The magnetization curve of the spin-1 Heisenberg cross-coupled ladder

Each cell n ∈ ℤ has spins aₙ and bₙ of length 1 (ħ = 1), and

H = H₀ − h Sᶻ_total, with H₀ = Σₙ [aₙ·aₙ₊₁ + bₙ·bₙ₊₁ + aₙ·bₙ + 2 (aₙ·bₙ₊₁ + bₙ·aₙ₊₁)].

Bound M, the ground state's Sᶻ per cell, for h ≥ 0.

Bounds on energies, M and h are rounded outwards (lower ones down, upper ones up). Widths come from the printed bounds.

Let e(h) be the ground-state energy per cell. At h = 8, the translates of

K = 0.6 a₁·a₂ + 0.4 a₂·a₃ + b₁·b₂ + 0.7 a₁·b₁ + 0.3 a₂·b₂ + 2 a₁·b₂ + 0.2 b₁·a₂ + 1.8 b₂·a₃ − 3.6 aᶻ₁ − 1.4 aᶻ₂ − 3 aᶻ₃ − 1.3 bᶻ₁ − 6.7 bᶻ₂

add up to H. The lowest sectors of K begin at −10.972 for total Sᶻ = 1 (45 states), −11.317 for 2 (30), −11.279 for 3 (15) and −10.826 for 4 (5). So e(8) ≥ −11.317.

Below, L ≤ e comes in the same way from clusters of up to six spins, with the best added operator that cancels between translates. These are separate certificates, which are not printed, and L(8) = −11.051 improves on the bound from K. A matrix-product state with ⟨H₀⟩ ≤ ε and magnetization m (both rounded safely) gives e ≤ U = ε − hm, rounded up. Reversing all spins shows that M ≥ 0 for h > 0. A ground state at h is a trial state at h′, so (h′ − h)M ≤ U(h) − L(h′), and the best h′ on each side gives the last column. A cluster certificate proves M = 2 for h > 12.001.

h | ε | m | U | L | proved M
0 | −6.2988 | 0 | −6.2988 | −6.674 | within ±0.27
1 | −6.2421 | 0.1045 | −6.3466 | −6.702 | 0 to 0.41
2 | −6.0353 | 0.2414 | −6.5181 | −6.838 | 0 to 0.57
3 | −5.6642 | 0.3896 | −6.833 | −7.155 | 0.06 to 0.74
4 | −5.1244 | 0.5437 | −7.2992 | −7.648 | 0.23 to 0.88
5 | −4.4098 | 0.7024 | −7.9218 | −8.297 | 0.38 to 1.05
6 | −3.5149 | 0.8651 | −8.7055 | −9.044 | 0.52 to 1.18
7 | −2.4355 | 1.0311 | −9.6532 | −10.023 | 0.67 to 1.35
8 | −1.1674 | 1.2002 | −10.769 | −11.051 | 0.86 to 1.47
9 | 0.298 | 1.3725 | −12.0545 | −12.349 | 1.01 to 1.64
10 | 1.9854 | 1.5501 | −13.5156 | −13.694 | 1.23 to 1.75
11 | 3.9437 | 1.7365 | −15.1578 | −15.334 | 1.46 to 1.85
12 | 7.00001 | 2 | −16.99999 | −17.00001 | 1.66 to 2
13 | 7 | 2 | −19 | −19 | 2

The trial magnetization rises at every step of this grid until it saturates.

At h = 6, the rows 4 and 8 give (−7.648 + 8.7055)/2 ≤ M ≤ (−8.7055 + 11.051)/2. That interval depends on the cluster (a run of sites in the order a₁, b₁, a₂, …) as follows. The row a₁…a₃ beats the −11.317 of K on the same cluster, because K has only simple weights and no other added operator.

best of up to three clusters of each length, by the sum of both L | L(4) | L(8) | M(6) | width, as a part of saturation | time
a₁…b₂ | −8.792 | −11.675 | 0 to 1.49 | 75% | 0.2 s
a₁…a₃ | −7.964 | −11.219 | 0.37 to 1.26 | 45% | 0.5 s
first table (up to 6 spins) | −7.648 | −11.051 | 0.52 to 1.18 | 33% | 3 s

The rounded table can't prove an exactly flat plateau, but it limits how wide one can be. A state of magnetization M has ⟨H₀⟩ ≥ L + hM for every row of the first table. To be a ground state it must lie at or below every trial energy, which is possible only between the fields listed here for chosen values of M.

M | ⟨H₀⟩ ≥ | lowest h | highest h
0 | −6.674 | 0 | (−5.6642 + 6.674)/0.3896 ≤ 2.60
1 | −3.023 | (−3.023 + 4.4098)/(1 − 0.7024) ≥ 4.65 | (0.298 + 3.023)/(1.3725 − 1) ≤ 8.92